20 + 12 unequal charges on the sphere S² with the Coulomb repulsion 1/r

32 classical particles lie on the unit sphere in ℝ³: 20 of kind A with charge q = 1 and 12 of kind B with charge q = 2. A pair at chord distance r has the energy qq′ times 1/r. Enclose the lowest total energy E₀.

Bounds are rounded outwards (lower ones down, upper ones up). Unless stated otherwise, gaps come from the printed bounds, and shares of the gap are rounded so that they add up.

With t = x·y = 1 − r²/2, two unit charges have f(t) = 1/(2 − 2t)^(1/2). The zonal polynomials of S² are P₁ = t, P₂ = (3t² − 1)/2, P₃ = (5t³ − 3t)/2, P₄ = (35t⁴ − 30t² + 3)/8, … By the addition theorem, Σ_ij z_i z_j P_k(t_ij) ≥ 0 for any weights z.

First take z = q. Then any h = Σ c_k P_k ≤ f with c₁, c₂, … ≥ 0 gives E₀ ≥ [1936c₀ − 68h(1)]/2, as Σq = 44 and Σq² = 68. That is the Delsarte–Yudin problem for M = 484/17 ≈ 28.471 equal particles. If their low multipoles vanished, a particle's partners would have Σ t^j = M⟨t^j⟩ − 1, with the uniform average ⟨t^j⟩, that is −1, 8.4902, −1, 4.6941, −1, 3.0672, … The best h of degree m touches f at the nodes t of their Gauss or Radau rule, with weights w, and proves 34 Σ w f. The table skips some m, and uses the unrounded t and w.
m | t (w) | f(t) | lower bound
1 | −0.036 (27.47) | 0.6946 | 648
2 | −1 (6.84), 0.283 (20.63) | 0.5000, 0.8351 | 702.0
3 | −0.596 (13.62), 0.514 (13.85) | 0.5598, 1.014 | 736.7
4 | −1 (3.01), −0.324 (13.91), 0.617 (10.56) | 0.5000, 0.6145, 1.143 | 751.8
5 | −0.788 (7.45), −0.057 (11.99), 0.690 (8.03) | 0.5288, 0.6879, 1.271 | 761.43
8 | −1 (0.88), −0.779 (5.13), −0.314 (7.79), 0.259 (8.05), 0.754 (5.62) | 0.5000, 0.5302, 0.6169, 0.8212, 1.425 | 767.87

A single h touches f at the same t for all pairs, whatever their charges. Instead give pairs of the kinds a and b their own h_ab = c_ab + Σ G_k[a, b] P_k ≤ f. If the matrices G_k are positive semidefinite, each multipole term T_k = ½ Σ_ij q_i q_j G_k[a_i, a_j] P_k(t_ij) is nonnegative, and E is a constant plus Σ_pairs qq′(f − h_ab) + Σ T_k. A certificate of degree 4, checked in interval arithmetic, is
h_AA = 0.8519 + 0.612 P₁ + 0.391 P₂ + 0.228 P₃ + 0.097 P₄
h_AB = 0.8497 + 0.592 P₁ + 0.365 P₂ + 0.198 P₃ + 0.075 P₄
h_BB = 0.8455 + 0.573 P₁ + 0.341 P₂ + 0.172 P₃ + 0.058 P₄
The G_k pass an exact positivity test, with determinants 0.00021, 0.00011, 1.2×10⁻⁵, 1.0×10⁻⁶. The constant is qq′c_ab for each pair, less ½q² Σ_k G_k[a, a] for each particle:
E₀ ≥ 190 × 0.8519 + 480 × 0.8497 + 264 × 0.8455 − 10 × 1.328 − 24 × 1.144 = 752.193.

Semidefinite programs give the best certificates. The middle columns are the dual optimum's nearest shell with at least 0.05 partners, as t (partners), and are uncertified.
degree | A around A | A around B | B around B | lower bound | seconds
1 | −0.011 (19) | −0.034 (20) | −0.059 (11) | 648 | 0.07
2 | 0.318 (14.84) | 0.286 (14.52) | 0.252 (8.54) | 702.1 | 0.1
4 | 0.664 (8.58) | 0.62 (6.44) | 0.572 (5.02) | 752.3 | 0.2
7 | 0.816 (4.15) | 0.75 (3.7) | 0.675 (3.17) | 769.04 | 0.3
10 | 0.833 (2.22) | 0.765 (5.05) | 0.675 (1.68) | 770.131 | 0.5
16 | 0.832 (1.93) | 0.768 (5.32) | 0.69 (1.18) | 770.267 | 0.9
24 | 0.832 (1.92) | 0.769 (5.32) | 0.69 (1.16) | 770.269 | 1.5

The best of 800 numerical descents (point group C1) has its nearest pairs in these ranges (up to four in a row).
pairs | t (partners) | energy of all such pairs
A around A | 0.86 to 0.79 (3), 0.73 to 0.69 (0.3), 0.61 to −0.43 (10.8), −0.49 to −0.5 (0.3) | 167.016
A around B | 0.8 to 0.68 (3.5), 0.61 (0.08), 0.47 to −1 (16.42) | 392.197
B around B | 0.7 to 0.67 (2.67), 0.32 to 0.21 (1.67), 0.15 to 0.1 (0.67), 0.02 to −0.08 (1.33) | 211.353
So 770.269 ≤ E₀ ≤ 770.566. Relative to the correlation energy (the 163.4 saved over random positions), the gap is 1.6% with a single h of degree 8, and with matrices 75% at degree 1, 42% at 2, 11% at 4, 0.93% at 7, 0.27% at 10, 0.18% at 16 and 0.18% at 24.

From unrounded values, the last gap comes from f − h on AA pairs (20%), f − h on AB pairs (17%), T₁ (8%), T₂ (7%) and other terms, each no larger (48% in all). In the degree-24 certificate, the top eigenvectors of G₁, G₂, …, times the charges, weight a B 1.88, 1.77, 1.63, 1.46, 1.25, 1.01, 0.7, 0.31 times as much as an A, against the charge ratio 2.